13 repelling beads joined by 20 springs

Classical beads a to m move in three dimensions. Each of the springs ab, af, bc, bl, bm, cd, cj, de, di, dm, ef, fg, fk, gh, hi, hl, hm, ij, jk, jl has the energy r²/2, and each of the 78 pairs of beads adds 1/r, r being their distance. Springs can cross. Enclose the lowest energy E₀.

Bounds are rounded outwards (lower ones down, upper ones up), the best c down, and energies in other dimensions up. Unless stated otherwise, gaps come from the printed bounds, and shares of the gap are rounded so that they add up.

For any w > 0, 1/r ≥ m(w) − wr²/2 with m = (3/2)w^(1/3), and equality at w = 1/r³. Giving each pair a weight w leaves Σ m(w) plus a quadratic form in the positions, with the matrix Ω = L − L(w), where L is the springs' graph Laplacian and L(w) that of the weights. So Ω ⪰ 0 proves E₀ ≥ Σ m(w).

Equal weights. The degrees are 2, 4, 3, 4, 2, 4, 2, 4, 3, 4, 2, 3, 3, and det(λ − L) = λ(λ³ − 9λ² + 24λ − 19)³(λ³ − 13λ² + 48λ − 39). Its lowest nonzero root, 1.1263, must cover the eigenvalue 13w of L(w), so w = 0.08663 (rounded down) and E₀ ≥ 51.76.

Paths. There are 20, 34, 20, 4 pairs at graph distances D = 1, 2, 3, 4. Try w = c/D³. By Cauchy–Schwarz a pair's r² is at most D times the sum of r² along a shortest path, so it loads each spring there by c/D², shared equally among such paths. The loads, divided by c, are
ab de gh jk: 1 + 4/4 + 4/9 + 1/16 = 2.5069
af ef fg fk: 1 + 4/4 + 3/9 + (2/3)/16 = 2.375
bc bl bm cd cj di dm hi hl hm ij jl: 1 + 3/4 + (8/3)/9 + (7/9)/16 = 2.0949
Loads up to 1 keep Ω ⪰ 0, so c ≈ 0.3989. The unrounded c gives m ≈ 1.1042, 0.5521, 0.3681, 0.2760 and E₀ ≥ 49.32. Testing Ω directly allows c = 0.5546, for 55.04.

Free weights. E is convex in the Gram matrix of the beads, so its minimum in 12 dimensions is easy to find, and its unrounded distances give the best w, here rounded down.
pairs | D | r | w | m | r in 3D
ab de gh jk | 1 | 1.510 | 0.29 | 0.9929 | 1.52–1.66
af ef fg fk | 1 | 1.462 | 0.32 | 1.0260 | 1.13–1.66
bc bl bm cd cj di dm hi hl hm ij jl | 1 | 1.352 | 0.404 | 1.1089 | 1.07–1.55
ac al am ce ck ei em gi gl gm ik kl | 2 | 2.360 | 0.076 | 0.6354 | 1.65–2.81
ae ag ak eg ek gk | 2 | 2.271 | 0.0853 | 0.6603 | 1.74–2.88
bd bh bj dh dj hj | 2 | 1.895 | 0.146 | 0.7898 | 1.40–2.19
bf df fh fj | 2 | 2.263 | 0.0863 | 0.6629 | 1.56–2.61
ci cl cm il im lm | 2 | 1.780 | 0.177 | 0.8422 | 1.42–2.06
ad ah aj be bg bk dg dk eh ej gj hk | 3 | 2.566 | 0.0592 | 0.5846 | 1.63–3.06
bi ch dl jm | 3 | 2.280 | 0.0843 | 0.6577 | 1.76–2.55
cf fi fl fm | 3 | 2.554 | 0.06 | 0.5872 | 2.26–3.00
ai cg el km | 4 | 3.100 | 0.0335 | 0.4835 | 2.88–3.36
Ω has the diagonal 0.695, 1.712, 0.851, 1.712, 0.695, 2.135, 0.695, 1.712, 0.851, 1.712, 0.695, 0.851, 0.851, and exact elimination finds only the positive pivots 0.695, 0.986, 0.571, 1.24, 0.312, 0.502, 0.331, 0.370, 0.02, 0.03, 0.003, 0.006. So E₀ ≥ 59.34. Weights of 14 digits (0.01 s) give 59.37, and with the best of 150 descents in 3D,
59.37 ≤ E₀ ≤ 61.11.

Relative to the upper bound, the gap is 15% with equal weights, 19% with paths, 9.9% with the best c and 2.8% with free weights. The relaxed optimum spans 4 dimensions (numerically), with Σx² = 10.0, 5.96, 5.96, 5.96 along its principal axes. The trial has Σx² = 12.1, 8.40, 8.11. Of the gap, from unrounded values, 10.7% is the quadratic form Ω, and the tangents lose 89.3%, led by the rows of ad (17.2%), ac (15.1%) and bc (12.8%). The best energies found in 1D (91.97) and in 2D (65.51) obey the same bound.